Raising a lower bound with many small moment matrices: 4 electrons in 5 orbitals of [CH₂=CH···H···CHO]⁺ with H1 1.48 Å from C2 and 1.22 Å from C7

The reacting complex [CH₂=CH···H···CHO]⁺, with H1 1.48 Å from C2 and 1.22 Å from C7, in a straight line. Bond lengths in Å: C7–O 1.19. We keep 4 electrons in 5 delocalized RHF/6-31G orbitals, named by their main parts, and freeze the other 26. Filled in the mean field: 1 = σ(C2–H1–C7), 2 = π(C7–O). Empty: 3 = σ*(H1–C2) − σ*(H1–C7), 4 = π*(C7–O), 5 = σ*(H1–C2) + σ*(H1–C7).

Let a_p and b_p remove an up and a down electron from orbital p, and E_pq = a_p†a_q + b_p†b_q. Then H = Σ h_pq E_pq + ½ Σ (pq|rs) (E_pq E_rs − δ_qr E_ps) is defined by these rounded integrals, with h_pq = h_qp and (pq|rs) = (qp|rs) = (rs|pq). Any others are set to zero. That can drop small repulsion integrals, apart from their mean field, which we add to h. With that and the rounding, this H is only a model of the active space. Energies are in millihartree.
h11 = −2139, h22 = −1987, h33 = −1469, h44 = −1692, h55 = −1181, h13 = −196, h15 = −26, h24 = −46, h35 = 259
(11|11) = 581, (11|22) = 311, (11|33) = 415, (11|44) = 365, (11|55) = 563, (22|22) = 577, (22|33) = 302, (22|44) = 539, (22|55) = 324, (33|33) = 446, (33|44) = 328, (33|55) = 440, (44|44) = 561, (44|55) = 376, (55|55) = 585
(12|12) = 7, (13|13) = 100, (14|14) = 16, (15|15) = 121, (23|23) = 7, (24|24) = 174, (25|25) = 7, (34|34) = 12, (35|35) = 121, (45|45) = 14
(11|13) = 42, (11|15) = 87, (11|24) = 75, (11|35) = −36, (22|13) = 79, (22|15) = −33, (22|24) = −93, (22|35) = −106, (33|13) = −27, (33|15) = −20, (33|24) = 26, (33|35) = 39, (44|13) = 101, (44|15) = −42, (44|24) = −8, (44|35) = −122, (55|13) = 25, (55|15) = 75, (55|24) = 69, (55|35) = −21
(12|14) = 11, (12|23) = 5, (12|25) = −6, (12|34) = 8, (12|45) = −8, (13|15) = −19, (13|24) = 30, (13|35) = −98, (14|23) = 7, (14|25) = −8, (14|34) = 12, (14|45) = −12, (15|24) = −13, (15|35) = 13, (23|25) = −6, (23|34) = 4, (23|45) = −5, (24|35) = −17, (25|34) = −6, (25|45) = 8, (34|45) = −12

E₀ is the lowest energy of this finite-basis H for 4 electrons with total spin 0. ⟨H⟩ is linear in the moments γ_pq = ⟨E_pq⟩ and Γ(pq|rs) = ⟨E_pq E_rs⟩ − δ_qr γ_ps, the spin-free one- and two-electron reduced density matrices (RDMs). As H is real, we can take the state to be real, with γ_pq = γ_qp and Γ(pq|rs) = Γ(rs|pq) = Γ(qp|sr). Minimizing ⟨H⟩ over all values of the moments that meet a chosen set of necessary conditions is a semidefinite program, and gives a lower bound (the variational 2-RDM method, or bootstrap).

Our operators are the excitations E_pq, the triplet excitations M_pq = √6 b_p†a_q, the singlet pairs S_pq = b_q a_p + b_p a_q, the triplet pairs T_pq = √6 a_q a_p, the hole pairs S† and T†, and c_p = √2 a_p and c†. The square roots only clear fractions. Averaging a state over all directions of its spin leaves γ and Γ unchanged, so we always do so, for trial states too. Then γ and Γ determine the averages of our operators' products. Normal ordering gives
⟨E_pq†E_rs⟩ = δ_pr γ_qs + Γ(qp|rs)
⟨S_pq†S_rs⟩ = Γ(pr|qs) + Γ(ps|qr)
For holes, add 2δ_pq w_rs + 2δ_rs w_pq − δ_ps w_rq − δ_rq w_ps to each Γ(pq|rs), where w = δ − γ.

The N-representability conditions that we impose are:
- Sum rules, two for the number of electrons and one for the total spin: Σ γ_pp = 4, Σ_r Γ(pq|rr) = 3γ_pq and Σ_r Γ(pr|rq) = 0.
- Box bounds: 0 ≤ γ_pp ≤ 2, 0 ≤ Γ(pp|qq) ≤ 4, and any other γ is within ±1 and Γ within ±2.
- ⟨A†A⟩ ≥ 0 for each single operator A above.
- The square O†O has ⟨O†O⟩ ≥ 0 for every real combination O of the operators in a chosen basis, so that their moment matrix ⟨A†B⟩ is positive semidefinite. It has a block for each type of operator, and the constant 1 counts as type E. Complete blocks give the P (S, T), Q (S†, T†) and G (E, M) conditions.

This H is small enough to diagonalize, so we do that first. To make a trial state, we take the main kets of the exact lowest state, and optimize and round their amplitudes. This trial state, which we don't normalize, gives an upper bound. In its kets, pq creates the singlet pair a_p†b_q† + a_q†b_p†, and pp creates a_p†b_p†.
ψ = 200|11 22⟩ − 44|11 44⟩ − 16|22 33⟩ − 11|22 55⟩ + 7|11 24⟩ − 5|13 24⟩ + 4|33 44⟩ − 3|14 23⟩ + 3|22 35⟩ − 2|12 45⟩ + 2|44 55⟩
Its energy is U ≈ −5920.133, and its correlation energy, counted from its first ket, is 56. The orbitals hold 1.98, 1.90, 0.01, 0.10 and 0.01 electrons. By the gap we mean U minus the lower bound, and by a gain or loss a rise or fall of the lower bound. We also solve with complete blocks beforehand, and use that bound and E₀ to judge our progress and decide when to stop.

We start with these operators in the basis:
Complete blocks: M, S, T
The bound is then −5955.3.

Small matrices are cheaper than large ones, so instead of enlarging that basis we now choose small sets of operators of one type, and require each set's own moment matrix to be positive semidefinite. Sets may overlap. A step can start a new set, extend one, or merge two, and its cost is the number of new entries below the diagonal. At each step we look for moves that would rule out the current minimizer, and shortlist them by cheap estimates that use ψ. We try each candidate by solving again, and keep the one that gains most for its cost. Those that we show or work through are picked afterwards: the best of each sort of move, and a random sample of the others. Choices are made before rounding, and ties or very near ties are broken arbitrarily. Gains, losses and computed bounds follow from the rounded gaps, so a very small gain or loss shows as zero. Moments, matrix entries, weights and other diagnostics are each rounded from unrounded values, so they can disagree in the last digits, or show as zero when small. Numbers are computed in floating point unless they are called proved. Proved bounds are rounded outwards, and the windows between them come from the printed numbers, as do percentages. By the minimizer we mean the optimal moments, taken near their analytic centre if they aren't unique.

Steps 1 to 4, showing only what we keep:
step | gap | choice | cost | gain
1 | 35.2 | start {E13, E42} | 1 | 5.1
2 | 30.1 | start {S22†, S44†} | 1 | 5.6
3 | 24.47 | add E24 to {E13, E42} | 2 | 8.45
4 | 16.02 | add E31 to {E13, E24, E42} | 3 | 5.48

Step 5. The gap is 10.54. We try 18 candidates, and show 7.
The off-diagonal moments that lower the minimizer's energy most, relative to ψ, are Γ(13|13) = −0.22 (−0.16 in ψ; coefficient 100 in ⟨H⟩, counting every term with this moment), Γ(15|24) = 0.22 (0.02 in ψ; coefficient −26 in ⟨H⟩), Γ(13|44) = −0.026 (−0.002 in ψ; coefficient 202 in ⟨H⟩) and Γ(11|15) = −0.025 (0.001 in ψ; coefficient 174 in ⟨H⟩).
candidate | a violated O | ⟨O†O⟩ | in ψ | cost | gain
add E55 to {E13, E24, E31, E42} | E13 + 0.35 E24 + 0.2 E55 + 0.13 E31 + 0.13 E42 | −0.00040 | 0.0057 | 4 | 0.04
add S11† to {S22†, S44†} | S22† + 0.6 S11† + 0.2 S44† | −0.027 | 0.016 | 2 | 0.31
add S24† to {S22†, S44†} | S22† − 0.9 S24† + 0.2 S44† | −0.044 | 0.0026 | 2 | 1.18
start {E15, E42} | E15 − 0.1 E42 | −0.012 | 0.022 | 1 | 0.14
start {E21, E43} | E43 + 0.4 E21 | −0.0047 | 0.012 | 1 | 0.01
start {S11†, S24†} | S24† + 0.6 S11† | −0.013 | 0.021 | 1 | 0.05
start {S22†, S24†} | S24† − 0.3 S22† | −0.0068 | 0.0063 | 1 | 0.26
We add S24† to {S22†, S44†}.

The dual solution is a certificate: it writes ⟨H⟩ as the bound plus nonnegative terms, such as weighted squares. A term's slack is its value in ψ, so the slacks add up to the gap and show where the bound, or ψ, falls short. In a tight certificate, an operator's square can therefore have a large weight only if the operator nearly annihilates ψ. A certificate's split into squares isn't unique, so squares that we quote in different places can come from different splits.

Step 6. The gap is 9.36. We try 18 candidates, and show 4.
Slack in each block or other part of the certificate, leaving out any that rounds to zero: E 0.6, M 4.1, S 2.4, S† 0.1, T 2.2.
Terms with most slack, taking at most one from each block: the square of M12 − 0.88 M14 − 0.77 M45 + 0.27 M25 + … with weight 23 has 2.6; the square of T23 + 0.68 T25 + 0.62 T34 − 0.38 T45 + … with weight 21 has 1.1; the square of S15 + 0.86 S24 + 0.79 S55 + 0.45 S44 + … with weight 79 has 0.9.
candidate | a violated O | ⟨O†O⟩ | in ψ | cost | gain
add E15 to {E13, E24, E31, E42} | E15 − 0.7 E24 − 0.3 E42 | −0.088 | 0.048 | 4 | 1.54
add S33† to {S22†, S24†, S44†} | S22† + 0.22 S44† + 0.02 S33† | −0.0015 | 0.0017 | 3 | 0.08
start {E15, E24, E42} | E15 − 0.7 E24 − 0.3 E42 | −0.088 | 0.048 | 3 | 1.11
start {E15, E42} | E15 − 0.1 E42 | −0.018 | 0.022 | 1 | 0.56
We start {E15, E42}.

Step 7. The gap is 8.80. We try 18 candidates, and show 8.
The minimizer has Γ(15|24) = 0.149 (0.02 in ψ; coefficient −26 in ⟨H⟩), γ22 = 1.89, γ44 = 0.103, γ55 = 0.011, Γ(15|42) = 0.001, Γ(15|51) = 0.000, Γ(24|24) = −0.423 and Γ(24|42) = 0.003. For O = E15 − 0.8 E24 − 0.3 E42,
⟨O†O⟩ = [γ55 + Γ(15|51)] + 0.64[γ44 + Γ(24|42)] + 0.09[γ22 + Γ(24|42)] − 1.6Γ(15|42) − 0.6Γ(15|24) + 0.48Γ(24|24) = 0.011 + 0.068 + 0.170 − 0.002 − 0.089 − 0.203 = −0.045, against 0.039 in ψ.
candidate | a violated O | ⟨O†O⟩ | in ψ | cost | gain
merge {E13, E24, E31, E42} and {E15, E42} | E15 − 0.8 E24 − 0.3 E42 | −0.045 | 0.039 | 3 | 0.98
add E15 to {E13, E24, E31, E42} | E15 − 0.8 E24 − 0.3 E42 | −0.045 | 0.039 | 4 | 0.98
add E24 to {E15, E42} | E15 − 0.8 E24 − 0.3 E42 | −0.045 | 0.039 | 2 | 0.55
add E31 to {E15, E42} | E15 − 0.08 E42 − 0.02 E31 | −0.00083 | 0.015 | 2 | 0.05
add E44 to {E15, E42} | E15 − 0.1 E44 − 0.08 E42 | −0.00085 | 0.018 | 2 | 0.04
add E51 to {E15, E42} | E15 − 0.1 E42 + 0.07 E51 | −0.0083 | 0.016 | 2 | 0.78
start {S11†, S24†} | S24† + 0.6 S11† | −0.020 | 0.021 | 1 | 0.13
start {S11†, S24†, S33†} | S11† + S24† + 0.1 S33† | −0.062 | 0.022 | 3 | 0.30
We add E51 to {E15, E42}.

Step 8. The gap is 8.02. We try 18 candidates, and show 6.
candidate | a violated O | ⟨O†O⟩ | in ψ | cost | gain
merge {E13, E24, E31, E42} and {E15, E42, E51} | E15 − 0.8 E24 − 0.2 E42 + 0.1 E51 | −0.027 | 0.010 | 6 | 0.80
add S11† to {S22†, S24†, S44†} | S22† + 0.7 S11† + 0.2 S44† | −0.042 | 0.021 | 3 | 0.36
add S33† to {S22†, S24†, S44†} | S22† + 0.22 S44† + 0.02 S33† | −0.0013 | 0.0017 | 3 | 0.07
start {E14, E21, E43} | E43 + 0.6 E21 + 0.4 E14 | −0.011 | 0.023 | 3 | 0.10
start {S11†, S22†, S44†} | S22† + 0.7 S11† + 0.2 S44† | −0.042 | 0.021 | 3 | 0.35
start {S11†, S24†} | S24† + 0.6 S11† | −0.018 | 0.021 | 1 | 0.10
We merge {E13, E24, E31, E42} and {E15, E42, E51}.

Step 9. The gap is 7.22. We try 18 candidates, and show 4.
The minimizer has Γ(22|22) = 1.880 (1.899 in ψ). For A = S22†, B = S44† and C = S35†,
⟨A†A⟩ = 4 − 4γ22 + 2Γ(22|22) = 0.1899
⟨A†B⟩ = 2Γ(24|24) = −0.8445, ⟨B†B⟩ = 4 − 4γ44 + 2Γ(44|44) = 3.775
⟨A†C⟩ = 2Γ(23|25) = 0.063, ⟨B†C⟩ = 2Γ(34|54) = −0.016, ⟨C†C⟩ = 2 − γ33 − γ55 + Γ(33|55) + Γ(35|53) = 1.96
So O = A + 0.22B − 0.03C has ⟨O†O⟩ = −0.00077, against 0.0019 in ψ.
candidate | a violated O | ⟨O†O⟩ | in ψ | cost | gain
add E53 to {E13, E15, E24, E31, E42, E51} | E13 + 0.7 E24 + 0.5 E15 + 0.2 E42 − 0.2 E53 + 0.14 E31 | −0.0014 | 0.0080 | 6 | 0.06
add S11† to {S22†, S24†, S44†} | S22† + 0.7 S11† + 0.2 S44† | −0.047 | 0.021 | 3 | 0.37
add S35† to {S22†, S24†, S44†} | S22† + 0.22 S44† − 0.03 S35† | −0.00077 | 0.0019 | 3 | 0.08
start {S11†, S24†, S33†} | S11† + 0.9 S24† + 0.1 S33† | −0.061 | 0.021 | 3 | 0.37
We start {S11†, S24†, S33†}.

Step 10. The gap is 6.85. We try 18 candidates, and show 7.
Off the diagonal, the energy is lowered most by Γ(13|13) = −0.20 (−0.16 in ψ; coefficient 100 in ⟨H⟩), Γ(11|15) = −0.023 (0.001 in ψ; coefficient 174 in ⟨H⟩) and Γ(13|24) = −0.12 (−0.07 in ψ; coefficient 60 in ⟨H⟩).
The minimizer has Γ(11|11) = 1.953 (1.976 in ψ) and Γ(13|13) = −0.20 (−0.16 in ψ; coefficient 100 in ⟨H⟩). For A = S11†, B = S33† and C = S44†,
⟨A†A⟩ = 4 − 4γ11 + 2Γ(11|11) = 0.0423
⟨A†B⟩ = 2Γ(13|13) = −0.4016, ⟨B†B⟩ = 4 − 4γ33 + 2Γ(33|33) = 3.93
⟨A†C⟩ = 2Γ(14|14) = −0.096, ⟨B†C⟩ = 2Γ(34|34) = 0.04, ⟨C†C⟩ = 4 − 4γ44 + 2Γ(44|44) = 3.78
So O = A + 0.1B + 0.02C has ⟨O†O⟩ = −0.00089, against 0.017 in ψ.
candidate | a violated O | ⟨O†O⟩ | in ψ | cost | gain
merge {S22†, S24†, S44†} and {S11†, S24†, S33†} | S11† + S22† + 0.2 S44† + 0.1 S33† | −0.091 | 0.017 | 4 | 0.34
add S13† to {S22†, S24†, S44†} | S22† − 0.4 S13† + 0.22 S44† | −0.0011 | 0.0016 | 3 | 0.05
add S35† to {S22†, S24†, S44†} | S22† + 0.22 S44† − 0.03 S35† | −0.0012 | 0.0019 | 3 | 0.11
add S13† to {S11†, S24†, S33†} | S11† − 0.5 S13† + 0.1 S33† | −0.0020 | 0.017 | 3 | 0.03
add S44† to {S11†, S24†, S33†} | S11† + 0.7 S24† + 0.1 S33† + 0.05 S44† | −0.0088 | 0.019 | 3 | 0.09
add S55† to {S11†, S24†, S33†} | S11† + 0.1 S33† + 0.06 S55† | −0.015 | 0.0039 | 3 | 0.46
start {S11†, S33†, S55†} | S11† + 0.1 S33† + 0.06 S55† | −0.015 | 0.0039 | 3 | 0.31
We add S55† to {S11†, S24†, S33†}.

Step 11. The gap is 6.39. We try 18 candidates, and show 7.
Terms with most slack: the square of T23 + 0.58 T34 + 0.35 T14 − 0.11 T45 + … with weight 33 has 1.5; the square of M14 − 0.86 M12 + 0.83 M45 − 0.45 M25 + … with weight 10 has 1.1; the square of S15 + 0.68 S44 − 0.62 S24 + 0.44 S55 + … with weight 90 has 0.7.
The minimizer has Γ(22|22) = 1.887 (1.899 in ψ) and Γ(14|14) = −0.05 (0.00 in ψ; coefficient 16 in ⟨H⟩). For A = S22†, B = S11† and C = S44†,
⟨A†A⟩ = 4 − 4γ22 + 2Γ(22|22) = 0.190
⟨A†B⟩ = 2Γ(12|12) = −0.014, ⟨B†B⟩ = 4 − 4γ11 + 2Γ(11|11) = 0.06
⟨A†C⟩ = 2Γ(24|24) = −0.845, ⟨B†C⟩ = 2Γ(14|14) = −0.10, ⟨C†C⟩ = 4 − 4γ44 + 2Γ(44|44) = 3.79
So O = A + 0.5B + 0.24C has ⟨O†O⟩ = −0.020, against 0.011 in ψ.
candidate | a violated O | ⟨O†O⟩ | in ψ | cost | gain
merge {S22†, S24†, S44†} and {S11†, S24†, S33†, S55†} | S11† + S22† + 0.2 S44† + 0.1 S33† + 0.1 S55† | −0.079 | 0.014 | 6 | 0.33
add E44 to {E13, E15, E24, E31, E42, E51} | E15 − 0.8 E13 − 0.2 E44 − 0.1 E31 + 0.08 E51 − 0.06 E42 | −0.0043 | 0.010 | 6 | 0.13
add S35† to {S22†, S24†, S44†} | S22† − 0.4 S24† + 0.2 S44† − 0.04 S35† | −0.0023 | 0.0038 | 3 | 0.15
add S35† to {S11†, S24†, S33†, S55†} | S11† + 0.1 S33† + 0.06 S55† − 0.04 S35† | −0.0032 | 0.0025 | 4 | 0.16
start {E12, E34} | E12 + 0.5 E34 | −0.0057 | 0.023 | 1 | 0.06
start {E21, E43} | E43 + 0.5 E21 | −0.0073 | 0.017 | 1 | 0.10
start {S11†, S22†, S44†} | S22† + 0.5 S11† + 0.24 S44† | −0.020 | 0.011 | 3 | 0.05
We start {E21, E43}.

Step 12. The gap is 6.29. We try 18 candidates, and show 5.
The minimizer has Γ(12|43) = −0.043 (−0.023 in ψ; coefficient 16 in ⟨H⟩) and Γ(12|45) = 0.020 (0.011 in ψ; coefficient −16 in ⟨H⟩). For A = E43, B = E45 and C = E21,
⟨A†A⟩ = γ33 + Γ(34|43) = 0.020
⟨A†B⟩ = γ35 + Γ(34|45) = −0.0037, ⟨B†B⟩ = γ55 + Γ(45|54) = 0.005
⟨A†C⟩ = Γ(12|43) = −0.0433, ⟨B†C⟩ = Γ(12|45) = 0.0205, ⟨C†C⟩ = γ11 + Γ(12|21) = 0.092
So O = A − B + 0.7C has ⟨O†O⟩ = −0.012, against 0.032 in ψ.
candidate | a violated O | ⟨O†O⟩ | in ψ | cost | gain
merge {S22†, S24†, S44†} and {S11†, S24†, S33†, S55†} | S11† + S22† + 0.2 S44† + 0.1 S33† + 0.1 S55† | −0.075 | 0.014 | 6 | 0.32
add E45 to {E21, E43} | E43 − E45 + 0.7 E21 | −0.012 | 0.032 | 2 | 0.12
add S11† to {S22†, S24†, S44†} | S22† + 0.5 S11† + 0.24 S44† | −0.020 | 0.011 | 3 | 0.08
add S13† to {S11†, S24†, S33†, S55†} | S11† − 0.4 S13† + 0.1 S33† + 0.06 S55† | −0.0020 | 0.0050 | 4 | 0.04
start {S11†, S22†, S44†} | S22† + 0.5 S11† + 0.24 S44† | −0.020 | 0.011 | 3 | 0.05
We add E45 to {E21, E43}.

Step 13. The gap is 6.17. We try 18 candidates, and show 5.
The minimizer has Γ(22|22) = 1.886 (1.899 in ψ) and Γ(14|14) = −0.05 (0.00 in ψ; coefficient 16 in ⟨H⟩). For A = S22†, B = S11† and C = S44†,
⟨A†A⟩ = 4 − 4γ22 + 2Γ(22|22) = 0.191
⟨A†B⟩ = 2Γ(12|12) = −0.016, ⟨B†B⟩ = 4 − 4γ11 + 2Γ(11|11) = 0.05
⟨A†C⟩ = 2Γ(24|24) = −0.847, ⟨B†C⟩ = 2Γ(14|14) = −0.10, ⟨C†C⟩ = 4 − 4γ44 + 2Γ(44|44) = 3.79
So O = A + 0.5B + 0.24C has ⟨O†O⟩ = −0.025, against 0.011 in ψ.
candidate | a violated O | ⟨O†O⟩ | in ψ | cost | gain
merge {S22†, S24†, S44†} and {S11†, S24†, S33†, S55†} | S11† + S22† + 0.2 S44† + 0.1 S33† + 0.1 S55† | −0.080 | 0.014 | 6 | 0.32
add the constant to {E13, E15, E24, E31, E42, E51} | E24 + 0.22 E42 + 0.2 E15 + 0.05 E31 − 0.06 | −0.0014 | 0.0023 | 6 | 0.06
add E53 to {E13, E15, E24, E31, E42, E51} | E24 + 0.9 E13 + 0.5 E15 − 0.3 E53 + 0.27 E42 + 0.14 E31 | −0.0026 | 0.012 | 6 | 0.09
add S35† to {S11†, S24†, S33†, S55†} | S11† + 0.1 S33† + 0.06 S55† − 0.04 S35† | −0.0032 | 0.0025 | 4 | 0.18
start {S11†, S22†, S44†} | S22† + 0.5 S11† + 0.24 S44† | −0.025 | 0.011 | 3 | 0.05
We merge {S22†, S24†, S44†} and {S11†, S24†, S33†, S55†}.

Step 14. The gap is 5.85. We try 18 candidates, and show 4.
Slack by part: E 1.1, M 1.5, S 1.3, S† 0.5, T 1.5.
The minimizer has Γ(15|44) = 0.020 (0.001 in ψ; coefficient −84 in ⟨H⟩) and Γ(15|15) = −0.121 (−0.108 in ψ; coefficient 121 in ⟨H⟩). For A = E15, B = E44 and C = E51,
⟨A†A⟩ = γ55 + Γ(15|51) = 0.00948
⟨A†B⟩ = Γ(15|44) = 0.0205, ⟨B†B⟩ = γ44 + Γ(44|44) = 0.197
⟨A†C⟩ = Γ(15|15) = −0.1209, ⟨B†C⟩ = Γ(15|44) = 0.020, ⟨C†C⟩ = γ11 + Γ(15|51) = 1.97
So O = A − 0.1B + 0.06C has ⟨O†O⟩ = −0.00031, against 0.0024 in ψ.
candidate | a violated O | ⟨O†O⟩ | in ψ | cost | gain
add E53 to {E13, E15, E24, E31, E42, E51} | E24 + 0.9 E13 + 0.5 E15 − 0.3 E53 + 0.27 E42 + 0.13 E31 | −0.0030 | 0.010 | 6 | 0.10
add S15† to {S11†, S22†, S24†, S33†, S44†, S55†} | S11† + 0.18 S22† + 0.1 S15† + 0.1 S33† + 0.06 S55† + 0.055 S44† | −0.00015 | 0.0050 | 6 | 0.00
add S35† to {S11†, S22†, S24†, S33†, S44†, S55†} | S11† + 0.1 S33† + 0.06 S55† − 0.04 S35† | −0.0025 | 0.0025 | 6 | 0.28
start {E15, E44, E51} | E15 − 0.1 E44 + 0.06 E51 | −0.00031 | 0.0024 | 3 | 0.00
We add S35† to {S11†, S22†, S24†, S33†, S44†, S55†}.

Step 15. The gap is 5.57. We try 17 candidates, and show 7.
The minimizer has Γ(12|43) = −0.042 (−0.023 in ψ; coefficient 16 in ⟨H⟩) and γ13 = −0.019 (−0.002 in ψ; coefficient −392 in ⟨H⟩). For A = E43, B = E21 and C = E23,
⟨A†A⟩ = γ33 + Γ(34|43) = 0.0211
⟨A†B⟩ = Γ(12|43) = −0.0417, ⟨B†B⟩ = γ11 + Γ(12|21) = 0.0925
⟨A†C⟩ = Γ(23|34) = −0.0024, ⟨B†C⟩ = γ13 + Γ(12|23) = −0.0099, ⟨C†C⟩ = γ33 + Γ(23|32) = 0.0140
So O = A + 0.5B + 0.5C has ⟨O†O⟩ = −0.0013, against 0.017 in ψ.
candidate | a violated O | ⟨O†O⟩ | in ψ | cost | gain
add E33 to {E13, E15, E24, E31, E42, E51} | E24 + 0.7 E13 − 0.3 E33 + 0.27 E42 + 0.13 E31 | −0.0022 | 0.014 | 6 | 0.13
add E44 to {E13, E15, E24, E31, E42, E51} | E13 − E15 + 0.2 E44 + 0.1 E31 − 0.1 E51 + 0.07 E42 | −0.010 | 0.011 | 6 | 0.24
add E55 to {E13, E15, E24, E31, E42, E51} | E13 + 0.9 E24 + 0.4 E15 + 0.26 E42 + 0.2 E55 + 0.14 E31 | −0.00031 | 0.010 | 6 | 0.00
add E23 to {E21, E43, E45} | E43 − 0.7 E45 + 0.6 E21 + 0.6 E23 | −0.0060 | 0.024 | 3 | 0.10
add E25 to {E21, E43, E45} | E43 − 0.9 E45 + 0.6 E21 − 0.3 E25 | −0.00067 | 0.026 | 3 | 0.00
add S15† to {S11†, S22†, S24†, S33†, S35†, S44†, S55†} | S11† + 0.1 S15† + 0.1 S33† + 0.06 S55† − 0.035 S35† + 0.015 S44† | −0.00012 | 0.0033 | 7 | 0.01
start {E15, E44, E51} | E15 − 0.1 E44 + 0.06 E51 | −0.0011 | 0.0024 | 3 | 0.01
We add E44 to {E13, E15, E24, E31, E42, E51}.

Step 16. The gap is 5.33. We try 15 candidates, and show 5.
candidate | a violated O | ⟨O†O⟩ | in ψ | cost | gain
add E12 to {E21, E43, E45} | E43 − 0.9 E45 + 0.6 E21 − 0.2 E12 | −0.0011 | 0.026 | 3 | 0.02
add E25 to {E21, E43, E45} | E43 − 0.9 E45 + 0.63 E21 − 0.1 E25 | −0.000076 | 0.027 | 3 | 0.00
add E34 to {E21, E43, E45} | E43 − 0.9 E45 + 0.6 E21 − 0.1 E34 | −0.0012 | 0.026 | 3 | 0.02
add the constant to {E13, E15, E24, E31, E42, E44, E51} | E24 + 0.22 E42 + 0.06 E31 − 0.07 | −0.0033 | 0.0032 | 7 | 0.24
add E33 to {E13, E15, E24, E31, E42, E44, E51} | E24 − 0.3 E33 + 0.2 E42 + 0.06 E31 | −0.0045 | 0.010 | 7 | 0.45
We add E33 to {E13, E15, E24, E31, E42, E44, E51}.

Step 17. The gap is 4.88. We try 16 candidates, and show 8.
Off the diagonal, the energy is lowered most by Γ(13|24) = −0.13 (−0.07 in ψ; coefficient 60 in ⟨H⟩), Γ(11|15) = −0.021 (0.001 in ψ; coefficient 174 in ⟨H⟩) and Γ(13|22) = −0.025 (−0.002 in ψ; coefficient 158 in ⟨H⟩).
candidate | a violated O | ⟨O†O⟩ | in ψ | cost | gain
add E23 to {E21, E43, E45} | E43 − 0.7 E45 + 0.6 E21 + 0.3 E23 | −0.0010 | 0.024 | 3 | 0.02
add E41 to {E21, E43, E45} | E43 + 0.6 E21 − 0.6 E45 + 0.02 E41 | −0.00064 | 0.023 | 3 | 0.02
add the constant to {E13, E15, E24, E31, E33, E42, E44, E51} | E24 − 0.6 E13 − 0.2 E33 + 0.2 E42 − 0.08 | −0.0042 | 0.0038 | 8 | 0.40
add E11 to {E13, E15, E24, E31, E33, E42, E44, E51} | E24 + 0.22 E42 − 0.2 E33 + 0.06 E31 − 0.04 E11 | −0.0035 | 0.0046 | 8 | 0.42
add E53 to {E13, E15, E24, E31, E33, E42, E44, E51} | E24 − 0.4 E53 − 0.3 E33 + 0.22 E42 + 0.06 E31 | −0.0023 | 0.012 | 8 | 0.22
add S13† to {S11†, S22†, S24†, S33†, S35†, S44†, S55†} | S11† − 0.6 S13† + 0.1 S33† + 0.06 S55† − 0.03 S35† | −0.0033 | 0.0049 | 7 | 0.08
start {E12, E34, E45} | E12 + 0.5 E34 + 0.4 E45 | −0.00090 | 0.025 | 3 | 0.01
start {E35, E53} | E35 − 0.5 E53 | −0.00079 | 0.0023 | 1 | 0.01
We add E11 to {E13, E15, E24, E31, E33, E42, E44, E51}.

Step 18. The gap is 4.46. We try 18 candidates, and show 4.
Terms with most slack: the square of E13 + 0.95 E24 − 0.47 E15 − 0.32 E33 + … with weight 79 has 0.7; the square of E43 − 0.73 E45 + 0.6 E21 with weight 24 has 0.6.
The minimizer has Γ(35|53) = −0.0057 (0.000 in ψ; coefficient 121 in ⟨H⟩), Γ(35|35) = 0.0109 (0.0087 in ψ; coefficient 121 in ⟨H⟩), γ33 = 0.027 and γ55 = 0.0087. For O = E35 − 0.5 E53,
⟨O†O⟩ = [γ55 + Γ(35|53)] + 0.25[γ33 + Γ(35|53)] − Γ(35|35) = 0.0030 + 0.0053 − 0.0109 = −0.0026, against 0.0023 in ψ.
candidate | a violated O | ⟨O†O⟩ | in ψ | cost | gain
add E54 to {E21, E43, E45} | E43 − 0.7 E45 + 0.6 E21 + 0.1 E54 | −0.00075 | 0.025 | 3 | 0.02
add E22 to {E11, E13, E15, E24, E31, E33, E42, E44, E51} | E11 − E22 − E44 + 0.9 E33 + 0.8 E15 | −0.032 | 0.017 | 9 | 0.62
add E35 to {E11, E13, E15, E24, E31, E33, E42, E44, E51} | E35 − 0.9 E24 + 0.3 E33 − 0.2 E42 − 0.04 E31 + 0.03 E11 | −0.0045 | 0.0070 | 9 | 0.24
start {E35, E53} | E35 − 0.5 E53 | −0.0026 | 0.0023 | 1 | 0.05
We add E22 to {E11, E13, E15, E24, E31, E33, E42, E44, E51}.

Steps 19 and 20, showing only what we keep:
step | gap | choice | cost | gain
19 | 3.84 | add the constant to {E11, E13, E15, E22, E24, E31, E33, E42, E44, E51} | 10 | 0.45
20 | 3.39 | add E34 to {E21, E43, E45} | 3 | 0.09

We stop here, because the gap meets our target of 3.31. We did try 11 more candidates, which would have gained up to 0.23, but we leave them out. We end with 3 sets and 82 entries, for which the bound is −5923.43 and the gap is 3.30:
set | loss if removed
1, E11, E13, E15, E22, E24, E31, E33, E42, E44, E51 | 29.7
E21, E34, E43, E45 | 0.64
S11†, S22†, S24†, S33†, S35†, S44†, S55† | 0.97
Merging all the sets of each type would take 126 entries and leave a gap of 3.30.

Completing every block, which gives all of P, Q and G, would leave a gap of 2.650. Adding the T1 and T2 conditions as well, ⟨O†O + OO†⟩ ≥ 0 for every cubic O, would leave 0.746.

The sum-of-squares certificate for the conditions that we chose, rounded to rational numbers and verified in exact arithmetic, proves E₀ ≥ −5923.43. These are some of its main squares:
weight | operator | slack
209 | E24 − 0.56 E22 − 0.47 E44 + 1.1 + … | 0.35
166 | E13 + 0.42 E44 + 0.36 E22 − 0.67 + … | 0.24
96 | S11† + 0.09 S33† + 0.06 S55† + 0.05 S24† + … | 0.29
77 | E15 − 0.66 E44 − 0.64 E22 + 1.13 + … | 0.04
44 | M24 − 0.33 M11 − 0.22 M42 + 0.14 M22 + … | 0.12
25 | S44 + 0.74 S24 + 0.2 S33 + 0.2 S22 + … | 0.10
The sum E22 + E44 counts the electrons in π(C7–O) and π*(C7–O) together, and that number fluctuates much less than its parts: its variance is 0 in ψ, against 0.18 for E22 alone.
The sum E22 + E44 counts the electrons in π(C7–O) and π*(C7–O) together, and that number fluctuates much less than its parts: its variance is 0 in ψ, against 0.18 for E44 alone.
To see why S11† and S33† go together, note that S11†|22 33⟩ = S33†|11 22⟩. These kets have amplitudes −16 and 200 in ψ, so they cancel in S11† + 0.08 S33†. Its square averages to 0.014 in ψ, against 0.039 for S11† alone.

With the trial state, we have proved −5923.43 ≤ E₀ ≤ −5920.13, a window of 3.30, or 5.9% of ψ's correlation energy. Our earlier diagonalization gave E₀ ≈ −5920.87, so the lower bound is off by 2.56 and the upper by 0.74.